Raising a lower bound a few operators at a time: one C–O σ bond and one lone pair of ethyl formate with its C2–O3 bond stretched to 2.00 Å

Ethyl formate (C₃H₆O₂, SMILES CCOC=O, with its heavy atoms numbered from the left), with its C2–O3 bond stretched from 1.43 to 2.00 Å. We keep 4 electrons in 3 localized RHF/6-31G orbitals, and freeze the other 36. Filled in the mean field: 1 = sp(O3), 2 = σ(C2–O3). Empty: 3 = σ*(C2–O3).

Let a_p and b_p remove an up and a down electron from orbital p, and E_pq = a_p†a_q + b_p†b_q. Then H = Σ h_pq E_pq + ½ Σ (pq|rs) (E_pq E_rs − δ_qr E_ps) is defined by these rounded integrals, with h_pq = h_qp and (pq|rs) = (qp|rs) = (rs|pq). Any others are set to zero. That can drop small repulsion integrals, apart from their mean field, which we add to h. With that and the rounding, this H is only a model of the active space. Energies are in millihartree.
h11 = −2821, h22 = −2451, h33 = −1440, h12 = −267, h13 = 54, h23 = 452
(11|11) = 892, (11|22) = 583, (11|33) = 395, (22|22) = 683, (22|33) = 487, (33|33) = 562
(12|12) = 49, (13|13) = 26, (23|23) = 135
(11|12) = −3, (11|13) = 3, (11|23) = −176, (22|12) = 53, (22|13) = −34, (22|23) = −135, (33|12) = 28, (33|13) = −26, (33|23) = 36
(12|13) = −34, (12|23) = −12, (13|23) = 4

E₀ is the lowest energy of this finite-basis H for N↑ = 2 up and N↓ = 2 down electrons. Write u_p = a_p†a_p and d_p = b_p†b_p for the occupations. ⟨H⟩ is linear in the moments, the expectation values of normal-ordered products, which make up the reduced density matrices (RDMs). As H is real, we can take the state to be real, so that a product and its adjoint have the same moment. We also average every state over exchanging up and down, so that ⟨d1⟩ = ⟨u1⟩ and so on. Minimizing ⟨H⟩ over all values of the moments that meet a chosen set of necessary conditions is a semidefinite program, and gives a lower bound (the variational 2-RDM method, or bootstrap).

The N-representability conditions that we impose are:
- Sum rules: ⟨(N↑ − 2)X⟩ = ⟨(N↓ − 2)X⟩ = 0, where X is 1, a_p†a_q or b_p†b_q.
- Box bounds: a product of occupations has a moment between 0 and 1, and any other moment is within ±0.5.
- ⟨A†A⟩ ≥ 0 for each single operator A that is a product of one or two creators or annihilators.
- The square O†O has ⟨O†O⟩ ≥ 0 for every real combination O of the operators in a chosen basis, so that their moment matrix ⟨A†B⟩ is positive semidefinite. It has a block for each way of changing N↑ and N↓, up to exchanging them: a†a (with b†b and 1), a†b, aa, ba, a†a†, a†b†, a and a†. Complete blocks give the P (pair), Q (hole pair) and G (particle–hole) conditions. With only two holes, Q alone would already be exact.

This H is small enough to diagonalize, so we do that first. To make a trial state, we take the main kets of the exact lowest state, and optimize and round their amplitudes. This trial state, which we don't normalize, gives an upper bound. In its kets, pq creates the singlet pair a_p†b_q† + a_q†b_p†, and pp creates a_p†b_p†.
ψ = 500|11 22⟩ − 65|11 33⟩ + 23|11 23⟩ − 11|12 33⟩ − 11|13 22⟩ − 8|22 33⟩
Its energy is U ≈ −6753.055, and its correlation energy, counted from its first ket, is 18.1. The orbitals hold 2.00, 1.96 and 0.04 electrons. By the gap we mean U minus the lower bound, and by a gain or loss a rise or fall of the lower bound. We also solve with complete blocks beforehand, and use that bound and E₀ to judge our progress and decide when to stop.

We start with an empty basis. The bound is then −8349.

At each step we look for single operators or small groups that would rule out the current minimizer, and shortlist them, mainly by cheap estimates that use ψ. We try each candidate by solving again, and keep the one that raises the bound most per operator. Those that we show or work through are picked afterwards: the winner, and a sample that favours large gains and violations. Choices are made before rounding, and ties or very near ties are broken arbitrarily. Gains, losses and computed bounds follow from the rounded gaps, so a very small gain or loss shows as zero. Moments, matrix entries, weights and other diagnostics are each rounded from unrounded values, so they can disagree in the last digits, or show as zero when small. Numbers are computed in floating point unless they are called proved. Proved bounds are rounded outwards, and the windows between them come from the printed numbers, as do percentages. By the minimizer we mean the optimal moments, taken near their analytic centre if they aren't unique.

The dual solution is a certificate: it writes ⟨H⟩ as the bound plus nonnegative terms, such as weighted squares. A term's slack is its value in ψ, so the slacks add up to the gap and show where the bound, or ψ, falls short. In a tight certificate, an operator's square can therefore have a large weight only if the operator nearly annihilates ψ. A certificate's split into squares isn't unique, so squares that we quote in different places can come from different splits.

Step 1. The gap is 1596. We try 22 candidates, and show 15.
(a) The minimizer has ⟨d1a2†a3⟩ = 0.5 (0.04 in ψ; coefficient −704 in ⟨H⟩, counting every term with this moment), ⟨a1†b2†b1a2⟩ = −0.5 (0.00 in ψ; coefficient 98 in ⟨H⟩), ⟨a1†b2†b1a3⟩ = 0.5 (0.00 in ψ; coefficient −136 in ⟨H⟩), ⟨u1⟩ = 1, ⟨u2⟩ = 1, ⟨u3⟩ = 0, ⟨u1d2⟩ = 1, ⟨u1d3⟩ = 0 and ⟨a2†a3⟩ = −0.25. For O = a1†b2† − a1†b3† + 0.9 a2†b1†,
⟨O†O⟩ = 1.81[1 − ⟨u1⟩ − ⟨u2⟩ + ⟨u1d2⟩] + [1 − ⟨u1⟩ − ⟨u3⟩ + ⟨u1d3⟩] − 2[⟨d1a2†a3⟩ − ⟨a2†a3⟩] + 1.8⟨a1†b2†b1a2⟩ − 1.8⟨a1†b2†b1a3⟩ = 0.00 + 0.00 − 1.50 − 0.90 − 0.90 = −3.30, against less than 0.01 in ψ.
Adding a1†b2†, a1†b3† and a2†b1† would constrain ⟨a1†b2†b1a3⟩, ⟨a1†b2†b1a2⟩ and ⟨d1a2†a3⟩, whose box-bound terms have slack 68 + 49 + 39 = 156. They gain 239.
(b) The minimizer has ⟨d3a2†a3⟩ = −0.5 (−0.01 in ψ; coefficient 144 in ⟨H⟩) and ⟨u2u3⟩ = 0. For O = a2†a3 + d3,
⟨O†O⟩ = [⟨u3⟩ − ⟨u2u3⟩] + ⟨u3⟩ + 2⟨d3a2†a3⟩ = 0.00 + 0.00 − 1.00 = −1.00, against 0.03 in ψ.
Adding a2†a3 and d3 would constrain ⟨d3a2†a3⟩, whose box-bound term has slack 377. They gain 382.
(c) The minimizer has ⟨u2d3⟩ = 0 and ⟨u3d3⟩ = 0. For O = b2a3 + b3a3,
⟨O†O⟩ = ⟨u2d3⟩ + ⟨u3d3⟩ + 2⟨d3a2†a3⟩ = 0.00 + 0.00 − 1.00 = −1.00, against 0.01 in ψ.
Adding b2a3 and b3a3 would constrain ⟨d3a2†a3⟩, whose box-bound term has slack 377. They gain 382.
Gains from other candidates: a1†a2 and u3 → 324; a1†a2, u3 and b1†b2 → 373; a3†a2 and d3 → 245; u3 and b2†b3 → 382; u3 and b3†b2 → 245; b1†b2 and d3 → 324; a2†b2 and a3†b3 → 135; a2†b3 and a3†b3 → 382; b3a2 and b3a3 → 382; a1†b2† and a1†b3† → 122; a1†b2†, a2†b1† and a3†b1† → 239; a2†b1† and a2†b2† → 50.
We keep a2†a3 and d3. The new certificate has d3 in the square of a2†a3 + 0.96 d3, with weight 399.

Step 2. The gap is 1214. We try 22 candidates, and show 8.
(a) The minimizer has ⟨a1†b3†b2a2⟩ = 0.5 (0.00 in ψ; coefficient −48 in ⟨H⟩), ⟨u2⟩ = 1, ⟨u3⟩ = 0, ⟨u1u2⟩ = 1 and ⟨u2u3⟩ = 0. For O = a2†a3 − b1†b2,
⟨O†O⟩ = [⟨u3⟩ − ⟨u2u3⟩] + [⟨u2⟩ − ⟨u1u2⟩] − 2⟨a1†b3†b2a2⟩ = 0.00 + 0.00 − 1.00 = −1.00, against 0.03 in ψ.
Adding b1†b2 would constrain ⟨u3a1†a2⟩ and ⟨a1†b3†b2a2⟩, whose box-bound terms have slack 136 + 24 = 160. It gains 339.
(b) The minimizer has ⟨a1†b2†b3a2⟩ = 0.5 (0.00 in ψ; coefficient −48 in ⟨H⟩) and ⟨u1⟩ = 1. For O = a2†a3 − b2†b1,
⟨O†O⟩ = [⟨u3⟩ − ⟨u2u3⟩] + [⟨u1⟩ − ⟨u1u2⟩] − 2⟨a1†b2†b3a2⟩ = 0.00 + 0.00 − 1.00 = −1.00, against 0.04 in ψ.
Adding b2†b1 would constrain ⟨u3a1†a2⟩ and ⟨a1†b2†b3a2⟩, whose box-bound terms have slack 136 + 24 = 160. It gains 128.
(c) The minimizer has ⟨a1†a2⟩ = 0.5 (0.00 in ψ; coefficient −1068 in ⟨H⟩), ⟨u1d2⟩ = 1, ⟨u2d2⟩ = 1 and ⟨d2a1†a2⟩ = 0. For O = a1†b2† + a2†b2†,
⟨O†O⟩ = [1 − ⟨u1⟩ − ⟨u2⟩ + ⟨u1d2⟩] + [1 − 2⟨u2⟩ + ⟨u2d2⟩] + 2[⟨d2a1†a2⟩ − ⟨a1†a2⟩] = 0.00 + 0.00 − 1.00 = −1.00, against 0.01 in ψ.
Adding a1†b2† and a2†b2† would constrain ⟨a1†a2⟩, whose box-bound term has slack 136. They gain 50.
Gains from other candidates: a1†a3 → 334; a3†a1 → 20; d2 → 38; b3†b1 → 15; a2†b3† and a3†b2† → 80.
We keep b1†b2, which moves an electron from σ(C2–O3) to sp(O3). Since b1†b2 puts an electron into the nearly full sp(O3), it nearly annihilates ψ, and its square averages to only 0.0012 there. The new certificate has b1†b2 in the square of b1†b2 − 0.52 d3 − 0.03 a2†a3, with weight 714, and its cross terms with b1†b2 supply all of the coefficient −48 of ⟨a1†b3†b2a2⟩ in ⟨H⟩.

Step 3. The gap is 875. We try 25 candidates, and show 12.
Terms with most slack, taking at most one from each block: 270(0.5 + ⟨a2†b3†b2a3⟩) has 136; 270(0.5 + ⟨a2†b2†b3a3⟩) has 101.
(a) The minimizer has ⟨a2†b3†b2a3⟩ = −0.5 (0.00 in ψ; coefficient 270 in ⟨H⟩), ⟨d3a2†a3⟩ = −0.43 (−0.01 in ψ; coefficient 144 in ⟨H⟩), ⟨u3⟩ = 0.5 and ⟨u2u3⟩ = 0.12. For O = a2†a3 + 0.8 b2†b3 + 0.6 d3,
⟨O†O⟩ = 1.64[⟨u3⟩ − ⟨u2u3⟩] + 0.36⟨u3⟩ + 1.6⟨a2†b3†b2a3⟩ + 1.2⟨d3a2†a3⟩ = 0.62 + 0.18 − 0.80 − 0.52 = −0.52, against 0.034 in ψ.
Adding b2†b3 would constrain ⟨a2†b3†b2a3⟩, whose box-bound term has slack 136. It gains 118.
(b) The minimizer has ⟨a2†b2†b3a3⟩ = −0.5 (−0.13 in ψ; coefficient 270 in ⟨H⟩), ⟨a2†a3⟩ = −0.22 (0.04 in ψ; coefficient 1808 in ⟨H⟩) and ⟨u2⟩ = 0.62. For O = a2†a3 + 0.8 b3†b2 + 0.7 d3,
⟨O†O⟩ = [⟨u3⟩ − ⟨u2u3⟩] + 0.64[⟨u2⟩ − ⟨u2u3⟩] + 0.49⟨u3⟩ + 1.6⟨a2†b2†b3a3⟩ + 1.4⟨d3a2†a3⟩ + 1.12⟨a2†a3⟩ = 0.38 + 0.32 + 0.25 − 0.80 − 0.60 − 0.25 = −0.70, against 0.49 in ψ.
Adding b3†b2 would constrain ⟨a2†b2†b3a3⟩, whose box-bound term has slack 101. It gains 132.
Gains from other candidates: a1†a2 → 58; a1†a2, b1†b3 and b2†b1 → 207; a1†a3 and b1†b3 → 118; a2†a1 → 58; u2 → 56; a3†a2 → 32; u3 → 9; b2†b1 → 33; a1†b3 and a2†b1 → 64; a1†b1†, a1†b3† and a3†b1† → 95.
We keep b3†b2, which moves an electron from σ(C2–O3) to σ*(C2–O3). To see why a2†a3 and b3†b2 go together, note that a2†a3|11 33⟩ = b3†b2|11 22⟩. These kets have amplitudes −65 and 500 in ψ, so they cancel in a2†a3 + 0.13 b3†b2. Its square averages to 0.0026 in ψ, against 0.019 for a2†a3 alone. The new certificate has b3†b2 in the square of a2†a3 + 0.44 d3 + 0.3 b1†b2 + 0.24 b3†b2, with weight 564, and its cross terms with b3†b2 supply all of the coefficient 270 of ⟨a2†b2†b3a3⟩ in ⟨H⟩.

Step 4. The gap is 743. We try 22 candidates, and show 8.
(a) The minimizer has ⟨a2†b3†b2a3⟩ = −0.5 (0.00 in ψ; coefficient 270 in ⟨H⟩), ⟨u3⟩ = 0.08 and ⟨u2u3⟩ = 0.02. For O = a2†a3 + b2†b3,
⟨O†O⟩ = 2[⟨u3⟩ − ⟨u2u3⟩] + 2⟨a2†b3†b2a3⟩ = 0.12 − 1.00 = −0.88, against 0.042 in ψ.
Adding b2†b3 would constrain ⟨a2†b3†b2a3⟩, whose box-bound term has slack 136. It gains 132.
(b) The minimizer has ⟨u2⟩ = 0.93, ⟨u2d2⟩ = 0.87 and ⟨u3d3⟩ = 0. For O = a2†b2 − a3†b3,
⟨O†O⟩ = [⟨u2⟩ − ⟨u2d2⟩] + [⟨u3⟩ − ⟨u3d3⟩] + 2⟨a2†b3†b2a3⟩ = 0.06 + 0.08 − 1.00 = −0.86, against 0.009 in ψ.
Adding a2†b2 and a3†b3 would constrain ⟨a2†b3†b2a3⟩, whose box-bound term has slack 136. They gain 44.
(c) The minimizer has ⟨a1†b2†b1a2⟩ = −0.5 (0.00 in ψ; coefficient 98 in ⟨H⟩) and ⟨u1u2⟩ = 0.92. For O = a1†a2 + b1†b2,
⟨O†O⟩ = 2[⟨u2⟩ − ⟨u1u2⟩] + 2⟨a1†b2†b1a2⟩ = 0.02 − 1.00 = −0.98, against less than 0.01 in ψ.
Adding a1†a2 would constrain ⟨a1†b2†b1a2⟩ and ⟨a1†b2†b3a2⟩, whose box-bound terms have slack 49 + 24 = 73. It gains 76.
Gains from other candidates: a1†a3 → 80; a1†a3, d1 and d2 → 235; a3†a2 → 32; b2†b1 → 26; a2†b3† and a3†b2† → 52.
We keep b2†b3, which moves an electron from σ*(C2–O3) to σ(C2–O3). Since b2†b3 puts an electron into the nearly full σ(C2–O3), it nearly annihilates ψ, and its square averages to only 0.019 there. The new certificate has b2†b3 in the square of a2†a3 + 0.62 d3 + 0.24 b2†b3 + 0.24 b3†b2 + …, with weight 564, and its cross terms with b2†b3 supply all of the coefficient 270 of ⟨a2†b3†b2a3⟩ in ⟨H⟩.

Step 5. The gap is 611. We try 22 candidates, and show 11.
(a) The minimizer has ⟨d2a1†a2⟩ = −0.5 (0.00 in ψ; coefficient 212 in ⟨H⟩), ⟨d1a1†a2⟩ = 0.5 (0.00 in ψ; coefficient −12 in ⟨H⟩), ⟨u1⟩ = 0.98, ⟨u2⟩ = 0.91 and ⟨u1u2⟩ = 0.89. For O = u1 − u2 − b1†b2 − 0.9 b2†b1,
⟨O†O⟩ = ⟨u1⟩ + ⟨u2⟩ + [⟨u2⟩ − ⟨u1u2⟩] + 0.81[⟨u1⟩ − ⟨u1u2⟩] − 2⟨u1u2⟩ − 3.8⟨d1a1†a2⟩ + 3.8⟨d2a1†a2⟩ = 1.98 (diagonal) − 5.58 (cross terms) = −3.60, against 0.03 in ψ.
Adding u1, u2 and b2†b1 would constrain ⟨d1a2†a3⟩, ⟨d1a1†a2⟩, ⟨d2a1†a2⟩, ⟨a1†b2†b3a2⟩ and ⟨d2a2†a3⟩, whose box-bound terms have slack 69 + 62 + 50 + 24 + 8 = 213. They gain 218, and separately they gain 108, 60 and 27.
(b) The minimizer has ⟨d1a2†a3⟩ = 0.5 (0.04 in ψ; coefficient −704 in ⟨H⟩), ⟨u3⟩ = 0.11 and ⟨u2u3⟩ = 0.02. For O = b1†b2 + 0.8 b2†b3 − 0.7 u1,
⟨O†O⟩ = [⟨u2⟩ − ⟨u1u2⟩] + 0.64[⟨u3⟩ − ⟨u2u3⟩] + 0.49⟨u1⟩ − 1.4⟨d1a1†a2⟩ − 1.12⟨d1a2†a3⟩ = 0.02 + 0.06 + 0.48 − 0.70 − 0.56 = −0.70, against 0.45 in ψ.
Adding u1 would constrain ⟨d1a2†a3⟩ and ⟨d1a1†a2⟩, whose box-bound terms have slack 69 + 62 = 131. It gains 108.
Gains from other candidates: u1 and u2 → 191; a1†a2 and b1†b3 → 153; a1†a3 → 88; a2†a1 → 77; u2 → 60; d1 → 58; b3†b1 → 8; a1†b1, a2†b1 and a2†b2 → 150; a1†b1†, a1†b2† and a1†b3† → 149.
We keep u1, which counts the up electrons in sp(O3). The new certificate has u1 in the square of b1†b2 + 0.56 b2†b3 + 0.29 a2†a3 − 0.17 u1 + 0.17 b3†b2 + …, with weight 661, and its cross terms with u1 supply −163 of the coefficient −704 of ⟨d1a2†a3⟩ in ⟨H⟩.

Step 6. The gap is 503. We try 23 candidates, and show 8.
(a) The minimizer has ⟨a1†b2†b1a3⟩ = 0.5 (0.00 in ψ; coefficient −136 in ⟨H⟩), ⟨a1†b1†b3a2⟩ = 0.5 (0.00 in ψ; coefficient −136 in ⟨H⟩), ⟨u1⟩ = 0.98, ⟨u2⟩ = 0.93, ⟨u3⟩ = 0.09, ⟨u1u2⟩ = 0.91 and ⟨u1u3⟩ = 0.07. For O = b1†b3 − 0.7 a1†a2 − 0.7 a2†a1,
⟨O†O⟩ = [⟨u3⟩ − ⟨u1u3⟩] + 0.49[⟨u2⟩ − ⟨u1u2⟩] + 0.49[⟨u1⟩ − ⟨u1u2⟩] − 1.4⟨a1†b2†b1a3⟩ − 1.4⟨a1†b1†b3a2⟩ = 0.02 + 0.01 + 0.03 − 0.70 − 0.70 = −1.34, against 0.01 in ψ.
Adding a1†a2, a2†a1 and b1†b3 would constrain ⟨a1†b2†b1a3⟩, ⟨a1†b1†b3a2⟩, ⟨d1a1†a3⟩, ⟨d3a1†a2⟩ and 4 more, whose box-bound terms have slack 68 + 68 + 56 + 50 + 130 = 372. They gain 361, and separately they gain 122, 121 and 53.
(b) The minimizer has ⟨a1†b2†b3a3⟩ = −0.5 (0.02 in ψ; coefficient 16 in ⟨H⟩) and ⟨u2u3⟩ = 0.02. For O = b1†b2 − 0.9 b2†b3 − 0.8 a3†a1,
⟨O†O⟩ = [⟨u2⟩ − ⟨u1u2⟩] + 0.81[⟨u3⟩ − ⟨u2u3⟩] + 0.64[⟨u1⟩ − ⟨u1u3⟩] − 1.6⟨a1†b1†b3a2⟩ + 1.44⟨a1†b2†b3a3⟩ = 0.02 + 0.06 + 0.58 − 0.80 − 0.72 = −0.86, against 0.67 in ψ.
Adding a3†a1 would constrain ⟨a1†b1†b3a2⟩, ⟨a1†b2†b3a3⟩ and ⟨a1†b3†b2a3⟩, whose box-bound terms have slack 68 + 8 + 8 = 84. It gains 53.
(c) The minimizer has ⟨a1†b2†b1a2⟩ = −0.5 (0.00 in ψ; coefficient 98 in ⟨H⟩). For O = a1†a2 + b1†b2,
⟨O†O⟩ = 2[⟨u2⟩ − ⟨u1u2⟩] + 2⟨a1†b2†b1a2⟩ = 0.04 − 1.00 = −0.96, against less than 0.01 in ψ.
Adding a1†a2 would constrain ⟨d3a1†a2⟩, ⟨a1†b2†b1a2⟩ and ⟨a1†b2†b3a2⟩, whose box-bound terms have slack 50 + 49 + 24 = 123. It gains 122.
Gains from other candidates: a2†a1 → 121; u2 → 83; b3†b1 → 12; a1†b1 and a2†b3 → 68; a1†b3† and a2†b1† → 68.
We keep a1†a2, which moves an electron from σ(C2–O3) to sp(O3).

Step 7. The gap is 381. We try 23 candidates, and show 10.
Terms with most slack: 136(0.5 − ⟨a1†b2†b1a3⟩) has 68; 136(0.5 − ⟨a1†b1†b3a2⟩) has 68.
(a) The minimizer has ⟨a1†b2†b1a3⟩ = 0.5 (0.00 in ψ; coefficient −136 in ⟨H⟩), ⟨u1⟩ = 0.97, ⟨u2⟩ = 0.93, ⟨u3⟩ = 0.10, ⟨u1d2⟩ = 0.90 and ⟨u1d3⟩ = 0.10. For O = a1†b3† − a2†b1†,
⟨O†O⟩ = [1 − ⟨u1⟩ − ⟨u3⟩ + ⟨u1d3⟩] + [1 − ⟨u1⟩ − ⟨u2⟩ + ⟨u1d2⟩] − 2⟨a1†b2†b1a3⟩ = 0.03 + 0.00 − 1.00 = −0.97, against 0 in ψ.
Adding a1†b3† and a2†b1† would constrain ⟨a1†b2†b1a3⟩, whose box-bound term has slack 68. They gain 68.
(b) The minimizer has ⟨u1u2⟩ = 0.90 and ⟨u1u3⟩ = 0.07. For O = a1†a2 − b1†b3,
⟨O†O⟩ = [⟨u2⟩ − ⟨u1u2⟩] + [⟨u3⟩ − ⟨u1u3⟩] − 2⟨a1†b2†b1a3⟩ = 0.03 + 0.03 − 1.00 = −0.94, against 0.001 in ψ.
Adding b1†b3 would constrain ⟨a1†b2†b1a3⟩, ⟨d1a1†a3⟩ and ⟨a1†b3†b2a3⟩, whose box-bound terms have slack 68 + 56 + 8 = 132. It gains 120.
Gains from other candidates: a1†a3 → 87; a1†a3, a3†a1 and b1†b3 → 254; u2 → 32; a3†a1 → 52; a1†b1 and a2†b3 → 68; a1†b1† and a2†b3† → 68; a1†b1† and a3†b2† → 68; a1†b3†, a2†b1† and a3†b1† → 116.
We keep b1†b3, which moves an electron from σ*(C2–O3) to sp(O3).

Step 8. The gap is 260.6. We try 22 candidates, and show 8.
Terms with most slack: 136(0.5 − ⟨a1†b1†b3a2⟩) has 68; 98(0.5 + ⟨a1†b1†b2a2⟩) has 49; the square of b1†b2 + 0.72 a2†a3 + 0.72 b2†b3 + 0.59 d3 + … with weight 252 has 44.
(a) The minimizer has ⟨a1†b1†b3a2⟩ = 0.5 (0.00 in ψ; coefficient −136 in ⟨H⟩), ⟨u1⟩ = 0.96, ⟨u3⟩ = 0.11, ⟨u1d2⟩ = 0.89 and ⟨u1d3⟩ = 0.11. For O = a1†b3 + 0.9 a2†b1,
⟨O†O⟩ = [⟨u3⟩ − ⟨u1d3⟩] + 0.81[⟨u1⟩ − ⟨u1d2⟩] − 1.8⟨a1†b1†b3a2⟩ = 0.00 + 0.06 − 0.90 = −0.84, against 0.014 in ψ.
Adding a1†b3 and a2†b1 would constrain ⟨a1†b1†b3a2⟩, whose box-bound term has slack 68. They gain 67.2.
(b) The minimizer has ⟨a1†b1†b2a2⟩ = −0.5 (0.00 in ψ; coefficient 98 in ⟨H⟩), ⟨u2⟩ = 0.92 and ⟨u1u2⟩ = 0.89. For O = a2†a1 + b1†b2,
⟨O†O⟩ = [⟨u1⟩ − ⟨u1u2⟩] + [⟨u2⟩ − ⟨u1u2⟩] + 2⟨a1†b1†b2a2⟩ = 0.07 + 0.03 − 1.00 = −0.90, against 0.024 in ψ.
Adding a2†a1 would constrain ⟨a1†b1†b3a2⟩ and ⟨a1†b1†b2a2⟩, whose box-bound terms have slack 68 + 49 = 117. It gains 118.4.
(c) The minimizer has ⟨a1†b3†b1a3⟩ = −0.5 (0.00 in ψ; coefficient 52 in ⟨H⟩) and ⟨u1u3⟩ = 0.08. For O = a1†a3 + b1†b3,
⟨O†O⟩ = 2[⟨u3⟩ − ⟨u1u3⟩] + 2⟨a1†b3†b1a3⟩ = 0.06 − 1.00 = −0.94, against 0.003 in ψ.
Adding a1†a3 would constrain ⟨a1†b3†b1a3⟩ and ⟨a1†b2†b3a3⟩, whose box-bound terms have slack 26 + 8 = 34. It gains 42.1.
Gains from other candidates: a1†a3, b2†b1 and b3†b1 → 195.7; u2 → 53.9; a3†a1 → 97.3; u3 → 12.5; a1†b1† and a2†b3† → 67.4.
We keep a2†a1, which moves an electron from sp(O3) to σ(C2–O3). The new certificate has a2†a1 in the square of b1†b3 − 0.72 b1†b2 + 0.52 d3 − 0.19 a2†a1 + …, with weight 363, and its cross terms with a2†a1 supply all of the coefficient −136 of ⟨a1†b1†b3a2⟩ in ⟨H⟩.

Step 9. The gap is 142.2. We try 22 candidates, and show 12.
Terms with most slack: the square of b1†b2 + 0.83 a2†a3 + 0.75 b2†b3 + 0.65 d3 + … with weight 231 has 44; 52(0.5 + ⟨a1†b3†b1a3⟩) has 26; 52(0.5 + ⟨a1†b1†b3a3⟩) has 25.
(a) The minimizer has ⟨d2a1†a3⟩ = 0.5 (−0.02 in ψ; coefficient −136 in ⟨H⟩), ⟨u1⟩ = 0.97, ⟨u2⟩ = 0.92, ⟨u3⟩ = 0.11, ⟨u1u2⟩ = 0.89, ⟨u1u3⟩ = 0.08 and ⟨d1a1†a3⟩ = −0.13. For O = b1†b3 − 0.8 u2 + 0.6 u1,
⟨O†O⟩ = [⟨u3⟩ − ⟨u1u3⟩] + 0.64⟨u2⟩ + 0.36⟨u1⟩ − 1.6⟨d2a1†a3⟩ + 1.2⟨d1a1†a3⟩ − 0.96⟨u1u2⟩ = 0.03 + 0.59 + 0.35 − 0.80 − 0.16 − 0.85 = −0.84, against 0.057 in ψ.
Adding u2 would constrain ⟨d2a1†a3⟩, whose box-bound term has slack 17. It gains 56.3.
(b) The minimizer has ⟨a2†a3⟩ = −0.14 (0.04 in ψ; coefficient 1808 in ⟨H⟩), ⟨d1a2†a3⟩ = 0.20 (0.04 in ψ; coefficient −704 in ⟨H⟩) and ⟨u2u3⟩ = 0.03. For O = b2†b3 − 0.8 u1 + 0.8,
⟨O†O⟩ = [⟨u3⟩ − ⟨u2u3⟩] + 0.64⟨u1⟩ + 0.64 − 1.6⟨d1a2†a3⟩ + 1.6⟨a2†a3⟩ − 1.28⟨u1⟩ = 0.08 + 0.62 + 0.64 − 0.32 − 0.22 − 1.24 = −0.44, against 0.019 in ψ.
Adding the constant gains 51.1.
(c) The minimizer has ⟨a1†b3†b1a3⟩ = −0.5 (0.00 in ψ; coefficient 52 in ⟨H⟩) and ⟨u1d3⟩ = 0.11. For O = b3a1 + b1a3,
⟨O†O⟩ = 2⟨u1d3⟩ + 2⟨a1†b3†b1a3⟩ = 0.22 − 1.00 = −0.78, against 0.040 in ψ.
Adding b3a1 and b1a3 would constrain ⟨a1†b3†b1a3⟩, whose box-bound term has slack 26. They gain 20.0.
Gains from other candidates: a1†a3 → 43.2; u3 → 11.1; d1 → 48.2; d2 → 50.9; a1†b2†, a1†b3† and a3†b1† → 57.4; a1†b2† and a3†b2† → 13.9; a1†b3†, a2†b1† and a3†b1† → 57.4; a1†b3† and a3†b1† → 24.2; a2†b1† and a2†b3† → 13.9.
We keep u2, which counts the up electrons in σ(C2–O3).

Step 10. The gap is 85.9. We try 22 candidates, and show 10.
(a) The minimizer has ⟨a1†b3†b1a3⟩ = −0.5 (0.00 in ψ; coefficient 52 in ⟨H⟩) and ⟨u1d3⟩ = 0.10. For O = b3a1 + b1a3,
⟨O†O⟩ = 2⟨u1d3⟩ + 2⟨a1†b3†b1a3⟩ = 0.20 − 1.00 = −0.80, against 0.040 in ψ.
Adding b3a1 and b1a3 would constrain ⟨a1†b3†b1a3⟩, whose box-bound term has slack 26. They gain 19.9.
(b) The minimizer has ⟨u3⟩ = 0.10 and ⟨u1u3⟩ = 0.08. For O = a1†a3 + b1†b3,
⟨O†O⟩ = 2[⟨u3⟩ − ⟨u1u3⟩] + 2⟨a1†b3†b1a3⟩ = 0.04 − 1.00 = −0.96, against less than 0.01 in ψ.
Adding a1†a3 would constrain ⟨a1†b3†b1a3⟩ and ⟨a1†b2†b3a3⟩, whose box-bound terms have slack 26 + 8 = 34. It gains 42.0.
Gains from other candidates: the constant → 13.5; a3†a1 → 37.8; u3 → 13.5; d2 → 13.9; a1†b1 and a3†b3 → 23.6; a1†b1† and a3†b3† → 25.0; a1†b3† and a3†b1† → 25.0; a2†b1† and a3†b3† → 7.9.
We keep a1†a3, which moves an electron from σ*(C2–O3) to sp(O3). The new certificate has a1†a3 in the square of a1†a2 − 0.72 a1†a3 − 0.48 b1†b2 − 0.21 b1†b3 + …, with weight 172, and its cross terms with a1†a3 supply all of the coefficient 52 of ⟨a1†b3†b1a3⟩ in ⟨H⟩.

In tables, O combines the new operators, and perhaps some already in the basis, so that its square has a negative average at the minimizer.

Step 11. The gap is 43.9. We try 22 candidates, and show 8.
Terms with most slack: 52(0.5 + ⟨a1†b1†b3a3⟩) has 25; the square of a2†a3 + 0.62 d3 + 0.24 b2†b3 + 0.23 b3†b2 + … with weight 599 has 12.
add | O | ⟨O†O⟩ | in ψ | gain
a3†a1 | b1†b3 + 0.4 a3†a1 | −0.24 | 0.15 | 24.4
b3†b1 | a1†a3 + 0.4 b3†b1 | −0.24 | 0.15 | 24.9
a1†b3, a3†b1 | a1†b3 − 0.4 a3†b1 | −0.26 | 0.14 | 24.7
a2†b3, a3†b3 | a2†b3 − 0.4 a3†b3 | −0.027 | 0.012 | 5.9
b1a1, b3a3 | b3a3 + 0.4 b1a1 | −0.24 | 0.16 | 23.1
a1†b1†, a3†b3† | a1†b1† + 0.5 a3†b3† | −0.30 | 0.23 | 25.1
a2†b1†, a3†b1† | a2†b1† − 0.8 a3†b1† | −0.052 | <0.0001 | 7.0
a2†b2†, a3†b3† | a2†b2† + 0.2 a3†b3† | −0.052 | 0.0048 | 12.6
We keep b3†b1, which moves an electron from sp(O3) to σ*(C2–O3).

If a square averages to −v at the minimizer, forcing it up to zero should raise the bound by about kv²/2, where k is its stiffness. A new operator often gains more than that, since it allows other squares too. One extra solve gives the stiffness of every square: 1/k = gᵀ(∇²Φ)⁻¹g, where g is the gradient of that average with respect to the independent moments, and Φ = −μ Σ log det is the interior-point solver's barrier, summed over the blocks and scalar inequalities, at the central path's point with μ = gap/200. These estimates can be a poor guide, so we leave them out at steps where box bounds account for much of the gap, and out of a step's table, or its set of worked examples, if that has an estimate far above the gap.

Step 12. The gap is 19.03. We try 22 candidates, and show 7.
Terms with most slack: the square of a2†a3 + 0.64 d3 + 0.27 b2†b3 + 0.22 b3†b2 + … with weight 597 has 11.1; the square of a2†b2† with weight 145 has 2.4.
add | lowest eigenvector of the enlarged matrix | eigenvalue −v | eigenvector's square in ψ | k | kv²/2 | gain
a3†a2 | 0.6 b2†b3 + 0.4 a2†a3 + 0.4 d3 + 0.1 a3†a2 + … | −0.013 | 0.010 | 49000 | 4.1 | 5.48
u3 | 0.5 u3 + 0.4 a2†a3 − 0.4 u1 + 0.4 b2†b3 + … | −0.025 | 0.012 | 10000 | 3.1 | 6.63
d2 | 0.5 d3 + 0.5 a2†a3 − 0.4 u1 + 0.4 d2 + … | −0.020 | 0.0065 | 25000 | 5.0 | 6.79
a2†b3, a3†b2 | a2†b3 − 0.2 a3†b2 | −0.048 | 0.011 | 9000 | 10 | 11.71
b3a2, b3a3 | 0.9 b3a3 + 0.4 b3a2 | −0.024 | 0.011 | 13000 | 3.7 | 5.10
b2a3, b3a3 | 0.9 b3a3 + 0.4 b2a3 | −0.024 | 0.011 | 13000 | 3.7 | 5.10
a2†b2†, a3†b3† | a2†b2† + 0.2 a3†b3† | −0.049 | 0.011 | 8700 | 10 | 11.85
We keep d2, which counts the down electrons in σ(C2–O3). Note that d2|11 22⟩ = u1|11 22⟩. So this ket of ψ is annihilated by d2 − u1. Its square averages to 0.019 in ψ, against 1.0 for d2 alone. The new certificate has d2 in the square of a2†a3 + 0.68 d3 + 0.34 d2 − 0.21 u1 − 0.17 a1†a3 + …, with weight 423, and its cross terms with d2 supply −49 of the coefficient −136 of ⟨d2a1†a3⟩ in ⟨H⟩.

Step 13. The gap is 12.24. We try 22 candidates, and show 8.
add | eigenvector | −v | in ψ | k | kv²/2 | gain
a3†a2 | 0.6 a2†a3 + 0.5 b2†b3 + 0.5 d3 + 0.1 a3†a2 + … | −0.0045 | 0.0079 | 110000 | 1.1 | 1.46
a2†b3, a3†b2 | a2†b3 − 0.2 a3†b2 | −0.035 | 0.0045 | 12000 | 7.4 | 6.10
a2†b3, a3†b2, a3†b3 | a2†b3 − 0.2 a3†b3 − 0.2 a3†b2 | −0.039 | 0.0040 | 12000 | 9.1 | 9.25
b1a1, b2a2, b3a3 | b3a3 + 0.2 b2a2 + 0.06 b1a1 | −0.039 | 0.0071 | 11000 | 8.4 | 6.44
b2a2, b3a3 | b3a3 + 0.2 b2a2 | −0.035 | 0.0050 | 12000 | 7.4 | 5.68
a1†b1†, a2†b2†, a3†b3† | 0.9 a2†b2† + 0.4 a1†b1† + 0.2 a3†b3† | −0.045 | 0.0064 | 5800 | 5.9 | 8.21
a2†b2†, a2†b3† | 0.9 a2†b2† − 0.4 a2†b3† | −0.0084 | 0.011 | 44000 | 1.6 | 1.69
a2†b2†, a3†b3† | a2†b2† + 0.2 a3†b3† | −0.036 | 0.0043 | 11000 | 7.1 | 6.18
We keep a2†b2† and a3†b3†. Note that a2†b2†|11 33⟩ = a3†b3†|11 22⟩. These kets have amplitudes −65 and 500 in ψ, so they cancel in a2†b2† + 0.13 a3†b3†. Its square averages to 0 in ψ, against 0.017 for a2†b2† alone. The new certificate has a3†b3† in the square of a2†b2† + 0.16 a3†b3†, with weight 326, and its cross terms with a3†b3† supply 105 of the coefficient 270 of ⟨a2†b2†b3a3⟩ in ⟨H⟩.

Step 14. The gap is 6.06. We try 22 candidates.
Slack in each block or other part of the certificate, leaving out any that rounds to zero: single operators 0.4, a†a 5.4, a†b† 0.3.
Terms with most slack: the square of a2†a3 + 0.76 d3 + 0.3 b2†b3 − 0.21 u1 + … with weight 456 has 3.9.
As a check, we then solve for each operator not yet in block a†a, with these gains: the constant → 1.13; a3†a1 → 0.73; a3†a2 → 2.40; u3 → 1.13; d1 → 1.13; b2†b1 → 1.03.
And for each not yet in block a†b†: a1†b1† → 2.03; a1†b2† → 1.08; a1†b3† → 0.74; a2†b1† → 1.08; a2†b3† → 2.70; a3†b1† → 0.74; a3†b2† → 2.70.
The best of these is also the best of our candidates. We keep a2†b3†, which puts a pair into σ(C2–O3) and σ*(C2–O3).

Step 15. The gap is 3.36. We try 22 candidates, and show 9.
add | eigenvector | −v | in ψ | k | kv²/2 | gain
a3†a1 | 0.9 b1†b3 − 0.3 a2†a3 + 0.3 u2 + 0.04 a3†a1 + … | −0.0011 | 0.0017 | 250000 | 0.15 | 0.29
a3†a2 | 0.6 b2†b3 + 0.5 a2†a3 + 0.4 d3 + 0.09 a3†a2 + … | −0.0036 | 0.0013 | 100000 | 0.65 | 1.38
a1†b2, a1†b3 | 0.9 a1†b3 + 0.4 a1†b2 | −0.0014 | 0.00037 | 310000 | 0.30 | 0.55
a1†b3, a2†b3, a3†b1 | a1†b3 + 0.2 a2†b3 − 0.05 a3†b1 | −0.0042 | 0.0015 | 97000 | 0.86 | 0.95
a1†b3, a3†b1 | a1†b3 − 0.06 a3†b1 | −0.0032 | 0.0022 | 140000 | 0.72 | 0.76
a1†b3, a3†b2 | a1†b3 + 0.03 a3†b2 | −0.0011 | 0.00039 | 700000 | 0.42 | 0.30
a1†b1† | 0.8 a1†b1† + 0.6 a2†b2† − 0.2 a2†b3† + 0.1 a3†b3† | −0.013 | 0.0016 | 18000 | 1.5 | 1.82
a1†b2† | 0.7 a1†b2† + 0.5 a2†b2† − 0.4 a2†b3† + 0.03 a3†b3† | −0.0070 | 0.00001 | 12000 | 0.29 | 0.77
a2†b1† | 0.8 a2†b1† + 0.6 a2†b2† + 0.06 a3†b3† − 0.03 a2†b3† | −0.0048 | <0.00001 | 28000 | 0.32 | 0.68
We keep a1†b1†, which puts a pair into sp(O3). The new certificate has a1†b1† in the square of a1†b1† + 0.47 a2†b2† − 0.28 a2†b3† + 0.08 a3†b3†, with weight 273, and its cross terms with a1†b1† supply 43 of the coefficient 52 of ⟨a1†b1†b3a3⟩ in ⟨H⟩.

Step 16. The gap is 1.539. We try 22 candidates.
Terms with most slack: the square of a2†a3 + 0.63 d3 − 0.5 u1 + 0.46 d2 + … with weight 590 has 1.02; the square of a1†b2† with weight 608 has 0.29.
As a check, we then solve for each operator not yet in block a†a, with these gains: the constant → 0.274; a3†a1 → 0.022; a3†a2 → 0.978; u3 → 0.274; d1 → 0.274; b2†b1 → 0.367.
And for each not yet in block a†b†: a1†b2† → 0.627; a1†b3† → 0.075; a2†b1† → 0.624; a3†b1† → 0.243; a3†b2† → 0.512.
The best of these is also the best of our candidates. We keep a3†a2, which moves an electron from σ(C2–O3) to σ*(C2–O3).

Step 17. The gap is 0.561. We try 22 candidates, and show 8.
Terms with most slack: the square of a1†b2† with weight 513 has 0.24; the square of a2†a3 + 0.85 d3 − 0.82 u1 − 0.48 a1†a3 + … with weight 300 has 0.21.
add | eigenvector | −v | in ψ | k | kv²/2 | gain
1 | 0.6 u1 − 0.4 b1†b2 + 0.2 a2†a1 − 0.6 + … | −0.00024 | 0.000091 | 2600000 | 0.075 | 0.218
u3, d1, b2†b1 | 0.5 d1 − 0.5 u1 − 0.3 d2 + 0.3 u2 + … | −0.00090 | 0.000093 | 220000 | 0.089 | 0.292
b2†b1 | 0.5 d3 − 0.4 u1 + 0.4 a2†a3 − 0.1 b2†b1 + … | −0.00012 | 0.00019 | 3900000 | 0.028 | 0.050
a1†b3, a3†b1, a3†b3 | 0.9 a1†b3 + 0.3 a3†b3 − 0.016 a3†b1 | −0.00075 | 0.000094 | 860000 | 0.24 | 0.178
b2a2, b3a2, b3a3 | 0.9 b3a3 + 0.5 b3a2 + 0.09 b2a2 | −0.00040 | 0.00077 | 610000 | 0.049 | 0.063
a1†b2† | 0.9 a1†b2† − 0.3 a1†b1† + 0.2 a2†b2† + 0.2 a2†b3† + … | −0.0010 | 0.00006 | 250000 | 0.13 | 0.367
a2†b1† | 0.9 a2†b1† − 0.3 a1†b1† + 0.2 a2†b2† + 0.06 a2†b3† + … | −0.0010 | 0.00006 | 580000 | 0.29 | 0.363
a3†b2† | 0.9 a2†b2† − 0.3 a2†b3† − 0.3 a3†b2† + 0.2 a1†b1† + … | −0.00013 | 0.000019 | 1900000 | 0.016 | 0.036
We keep a1†b2†, which puts a pair into sp(O3) and σ(C2–O3). Note that a1†b2†|12 33⟩ = −a3†b3†|11 22⟩. These kets have amplitudes −11 and 500 in ψ, so they cancel in a1†b2† − 0.022 a3†b3†. Its square averages to 0 in ψ, against 0.00047 for a1†b2† alone. The new certificate has a1†b2† in the square of a1†b2† − 0.13 a1†b1† + 0.07 a2†b2† − 0.015 a3†b3† + …, with weight 567, and its cross terms with a1†b2† supply 74 of the coefficient 212 of ⟨d2a1†a2⟩ in ⟨H⟩.

With 19 operators added, the bound is −6753.249 and the gap is 0.194. We stop here, because little is left to gain in this way.

To judge what completing one block would gain, we can add up kv²/2 over the negative eigenvectors that it would have at the last minimizer:
block | lowest eigenvalue | Σ kv²/2 | gain
a†a | −0.00084 | 0.14 | 0.184
a†b | −0.0010 | 0.17 | 0.190
aa | 0.0004 | 0 | 0.000
ba | −0.00093 | 0.079 | 0.154
a†a† | 0 | 0 | 0.000
a†b† | −0.0010 | 0.18 | 0.190
Completing every block, which gives all of P, Q and G, would leave a gap of 0.004. Adding the T1 and T2 conditions as well, ⟨O†O + OO†⟩ ≥ 0 for every cubic O, would leave 0.004.

To see which of the first 16 choices still matter, we take each out of the final basis in turn:
operators | gain when added | loss if removed now
a2†a3, d3 | 382 | 182.6
b1†b2 | 339 | 49.1
b3†b2 | 132 | 0.622
b2†b3 | 132 | 131.7
u1 | 108 | 3.96
a1†a2 | 122 | 49.0
b1†b3 | 120 | 26.05
a2†a1 | 118.4 | 0.278
u2 | 56.3 | 0.027
a1†a3 | 42.0 | 26.13
b3†b1 | 24.9 | 0.144
d2 | 6.79 | 0.162
a2†b2†, a3†b3† | 6.18 | 9.62
a2†b3† | 2.70 | 1.349
a1†b1† | 1.82 | 1.160
a3†a2 | 0.978 | 0.718

For a proof in whole numbers, we take the conditions that we chose, and leave out operators or split blocks wherever that loses little. We then search for whole numbers near their sum-of-squares certificate for 40⟨H⟩, by lattice reduction and simulated annealing. Each Gram matrix Z below is given by its lower triangle. It is positive semidefinite, since in Gaussian elimination every pivot is positive, and so Σ Z_AB ⟨A†B⟩ ≥ 0.

a2†a3: 19830
a1†a3: 3556 19206
b1†b2: −1666 −4273 10296
b2†b3: 5286 −2058 7564 8694
d3: 10600 −4887 966 4484 8245
b1†b3: 2395 1040 6739 7082 1598 6719
u1: −8437 5256 −3053 −5391 −7157 −2754 6706
d2: 2453 −4997 4283 4490 3529 2958 −3919 3246
u2: 4999 130 −1470 367 2881 −476 −2107 307 1557
a1†a2: −1562 1497 1960 1006 −1405 1495 739 0 −654 1074
a2†a1: −2440 1721 −1717 −2185 −2172 −1366 2203 −1468 −516 45 787
b3†b2: 2238 107 −187 606 1303 224 −1045 347 579 −222 −300 258
a3†a2: 970 −352 754 1015 768 743 −807 565 160 37 −297 114 129
b3†b1: −168 288 −57 −95 −205 −9 187 −115 −54 44 58 −24 −17 7
Pivots: 19830, 18568, 9305, 970, 21, 113, 7.6, 37, 0.03, 46, 1.6, 0.006, 0.02, 0.04

a1†b2†: 22655
a2†b2†: 1361 18583
a1†b1†: −3004 3677 11987
a2†b3†: 693 −7120 −1398 2861
a3†b3†: −362 2147 752 −844 266
Pivots: 22655, 18501, 10784, 64, 0.04

Sum rules: (N↑ − 2)(−106886 + 32265 u1 + 23136 a1†a2 − 14646 a1†a3 + 26826 u2 + 12240 a2†a3 + 23187 u3 + 23700 d1 + 11634 b1†b2 + 5614 b1†b3 + 8123 d2 − 15288 b2†b3 + 22214 d3)
Subtract the averages of all these from 40⟨H⟩. For example, these coefficients of 40⟨H⟩ split as follows:
⟨a1†a2⟩: −42720 = 398 (a†a) + 3286 (a†b†) − 46404 (sum rules)
⟨a1†a3⟩: 8640 = 5222 (a†a) + 3418 (sum rules)
⟨a2†a3⟩: 72320 = 38056 (a†a) + 15928 (a†b†) + 18336 (sum rules)
⟨u1a2†a3⟩: −22720 = −34960 (a†a) + 12240 (sum rules)
⟨d1a2†a3⟩: −28160 = −12872 (a†a) − 15288 (sum rules)
⟨u2a1†a3⟩: −3520 = 11126 (a†a) − 14646 (sum rules)
⟨d2a1†a3⟩: −5440 = −11054 (a†a) + 5614 (sum rules)
⟨d2a2†a3⟩: −21600 = 7928 (a†a) − 14240 (a†b†) − 15288 (sum rules)
⟨a2†b2†b3a3⟩: 10800 = 6506 (a†a) + 4294 (a†b†)
The remainder is −270124 − 7⟨u1d1⟩, which by the box bounds is at least −270131.
So E₀ ≥ −270131/40. The computed bound was −6753.249, so this shorter proof gives up 0.026.

With the trial state, we have proved −6753.275 ≤ E₀ ≤ −6753.054, a window of 0.221, or 1.2% of ψ's correlation energy. Our earlier diagonalization gave E₀ ≈ −6753.058, so the lower bound is off by 0.217 and the upper by 0.004.